Weighted cluster bounds for the mass-imbalanced Hubbard model on the cross-linked ladder at n = 3/4

Spin-½ electrons move on an infinite one-dimensional lattice with sites A and B in each cell. Each cell's bonds, with the far end's cell offset in brackets, are of three types:
  α (legs): A–A(1), B–B(1), with t↑ = 1, t↓ = 0.5
  β (rungs): A–B, with t↑ = 1, t↓ = 0.5
  γ (diagonals): A–B(1), B–A(1), with t↑ = 0.25, t↓ = 0.12
Each site has five bonds.

  H = Σ_bonds [−t↑ T↑_ij − t↓ T↓_ij] + Σ_sites U d_i,

with T↑_ij = c†_i↑ c_j↑ + h.c., T↓_ij = c†_i↓ c_j↓ + h.c., n_i = n_i↑ + n_i↓ and d_i = n_i↑ n_i↓. Here U = 3. There are n = 3/4 electrons per site, or 3/2 per cell, with any magnetization, and e is the ground-state energy per site. How well do clusters of 2 to 8 sites bound e from below?

Bounds are rounded outwards (lower ones down, upper ones up), and levels are rounded down unless marked “about”. Unless stated otherwise, gaps and percentages come from the printed numbers.

Single bonds. Sharing each site's terms equally among its bonds writes H − μ Σ n_i, with μ = −1, as a sum of two-site operators h.
  α, 2 per cell: h = −T↑_12 − 0.5 T↓_12 + 0.6(d_1 + d_2) + 0.2(n_1 + n_2). With N = 0 to 4 electrons the lowest levels are 0, −0.8, 0.7 − 0.3√26 ≥ −0.8298, 0.2 and 2.
  β, 1 per cell: the same h as α.
  γ, 2 per cell: h = −0.25 T↑_12 − 0.12 T↓_12 + 0.6(d_1 + d_2) + 0.2(n_1 + n_2). The levels are 0, −0.05, 0.7 − 0.01√2269 ≥ 0.2236, 0.95 and 2.
A cell has ⟨Σ n_i⟩ = 1.5, so e ≥ [2 × (−0.8298) − 0.8298 + 2 × (−0.05) − 1 × 1.5]/2 = −2.0447.

Upper bounds come from trial states. Uncorrelated sites, filled at random so as to minimize just the on-site terms, have energy 0. A Hartree–Fock state in a doubled cell (local spins up to 0.29, a net spin of 0.12 per site, densities that differ by up to 0.23 on equivalent sites) gives e ≤ −0.6750. Matrix-product states of bond dimension 16, 40 and 100 give e ≤ −0.7408, −0.7599 and −0.7675. A gap is the distance from a lower bound to −0.7675, relative to the energy 0.7675 gained over the uncorrelated sites.

Anderson's clusters. Averaging a ground state over the lattice's symmetries keeps its energy and gives equivalent terms equal means. All sites are equivalent. So if a cluster operator h has the same total coefficient, for each type of term, as one cell of H − μ Σ n_i, then 2e − 1.5μ = ⟨h⟩, which is at least the lowest level λ of h over all sectors of particle number and Sᶻ. Each bound has its own best μ, and a cluster's means refer to a mixture of the lowest states of h with the right density. The table gives the lower bound on e when each total is shared equally, and when the shares are optimized. Sites are named by position, so B1 is site B of cell 1.
row | sites | shape | bonds | largest sector | equal weights | optimized | gap | seconds
(a) | A0 B0 A1 | triangle | 1α 1β 1γ | 9 | −1.4731 | −1.4430 | 88% | <0.1
(b) | A0 B0 A1 B1 | complete graph | 2α 2β 2γ | 36 | −1.1431 | −1.1431 | 49% | <0.1
(c) | A0 B0 A1 B1 A2 | five triangles | 3α 2β 3γ | 100 | −0.9953 | −0.9407 | 23% | 0.5
(d) | A0 B0 A1 B1 A2 B2 | eight triangles | 4α 3β 4γ | 400 | −0.9380 | −0.8981 | 17% | 0.8
(e) | A0 B0 A1 B1 A2 B2 A3 | nine triangles | 5α 3β 5γ | 1225 | −0.9326 | −0.8710 | 13% | 6
(f) | A0 B0 A1 B1 A2 B2 A3 B3 | twelve triangles | 6α 4β 6γ | 4900 | −0.8870 | −0.8431 | 9.9% | 12
Optimized, (e) with 7 sites beats every equal-weight row.

Number the sites as listed, from 1. Row (a) has bonds α 13, β 12, γ 23. Its optimized weights, at μ = 0.78, round to
  h = −T↓_13 − 0.5 T↓_12 − 0.24 T↓_23 − 2 T↑_13 − T↑_12 − 0.5 T↑_23 + 2.89 d_1 + 0.71 d_2 + 2.4 d_3 − 0.5 n_1 − 0.54 n_2 − 0.52 n_3.
With 0, 1, 2, … electrons the lowest levels are about 0.00, −2.98, −4.055, −4.057, −3.42, −1.32, 2.88. The proved minimum gives e ≥ [−4.0573 + 0.78 × 1.5]/2 ≥ −1.4437. A separate certificate, not shown, has less rounded coefficients, and its own minimum over all particle numbers gives −1.4430.

Row (c) has bonds α 13 24 35, β 12 34, γ 14 23 45. Its optimized weights, at μ = 0.67, round to
  h = −0.36 T↓_13 − 0.26 T↓_24 − 0.38 T↓_35 − 0.25 T↓_12 − 0.25 T↓_34 − 0.08 T↓_14 − 0.07 T↓_23 − 0.09 T↓_45 − 0.99 T↑_13 − 0.38 T↑_24 − 0.63 T↑_35 − 0.37 T↑_12 − 0.63 T↑_34 − 0.13 T↑_14 − 0.24 T↑_23 − 0.13 T↑_45 + 1.25 d_1 + 0.75 d_2 + 2.61 d_3 + 0.95 d_4 + 0.44 d_5 − 0.29 n_1 − 0.16 n_2 − 0.62 n_3 − 0.27 n_4.
The levels are about 0.00, −1.98, −2.72, −2.886, −2.888, −2.858, −2.35, −1.69, −0.73, 0.50, 3.32. The proved minimum gives e ≥ [−2.8884 + 0.67 × 1.5]/2 = −0.9417. A separate certificate with less rounded coefficients gives −0.9407.

Row (d) has bonds α 13 24 35 46, β 12 34 56, γ 14 23 36 45. In its certificate, at μ = 0.65, h is the sum over rows of the coefficient times the average of the operators.
operators | equal share | mean at equal shares (uncertified) | optimized coefficient, rounded
T↑_ij on β bonds, total −1:
  T↑_12, T↑_56 | 2/3 | 0.45 | −0.34
  T↑_34 | 1/3 | 0.01 | −0.66
T↓_ij on β bonds, total −0.5:
  T↓_12, T↓_56 | 2/3 | 0.44 | −0.32
  T↓_34 | 1/3 | 0.46 | −0.18
d_i, total 6:
  d_1, d_2, d_5, d_6 | 2/3 | 0.06 | 2.8
  d_3, d_4 | 1/3 | 0.07 | 3.2
n_i, total −1.3:
  n_1, n_2, n_5, n_6 | 2/3 | 0.76 | −0.45
  n_3, n_4 | 1/3 | 0.74 | −0.85
The terms that leave no choice add −2(T↑_13 + T↑_24 + T↑_35 + T↑_46)/4 − (T↓_13 + T↓_24 + T↓_35 + T↓_46)/4 − 0.5(T↑_14 + T↑_23 + T↑_36 + T↑_45)/4 − 0.24(T↓_14 + T↓_23 + T↓_36 + T↓_45)/4.
The levels are about 0.00, −1.65, −2.32, −2.56, −2.769, −2.773, −2.70, −2.22, −1.59, −0.88, −0.004, 1.35, 3.40. The proved minimum gives e ≥ [−2.7727 + 0.65 × 1.5]/2 ≥ −0.8989. A separate certificate with less rounded coefficients gives −0.8981. Equal weights let ⟨T↑_12⟩ exceed ⟨T↑_34⟩ by 0.44, and the optimum brings both to about 0.30.

Reweighting (d) gains 0.0399, or 23% of its gap at equal weights. By the unrounded bounds of separate runs, reweighting only T↑_ij gives 70% of that gain, only d_i gives 2%, only n_i gives under 1% and only T↓_ij gives under 1%. Reweighting all but T↑_ij gives 7%, all but d_i gives 82%, all but n_i gives 75% and all but T↓_ij gives over 99%.

The gap 0.1306 of (d) splits among the terms of H by the difference of their uncertified means:
term | coefficient per site | mean in the bound | in the best trial state | part of the gap
T↑_ij on α bonds | −1 | 0.62784 | 0.40862 | 0.2192
T↓_ij on α bonds | −0.5 | 0.31747 | 0.39665 | −0.0396
T↑_ij on β bonds | −0.5 | 0.30458 | 0.39811 | −0.0468
T↓_ij on β bonds | −0.25 | 0.44621 | 0.39130 | 0.0137
T↑_ij on γ bonds | −0.25 | 0.00728 | 0.14152 | −0.0336
T↓_ij on γ bonds | −0.12 | 0.31931 | 0.13771 | 0.0218
d_i | 3 | 0.06418 | 0.06271 | −0.0044
These approximate parts add up to 0.1303.

Result: −0.8431 ≤ e ≤ −0.7675, a gap of 9.9%. The lower bound comes from row (f), by a separate certificate that is not shown. The best mean-field energy found, −0.6750, is too high by 0.0925 to 0.1681.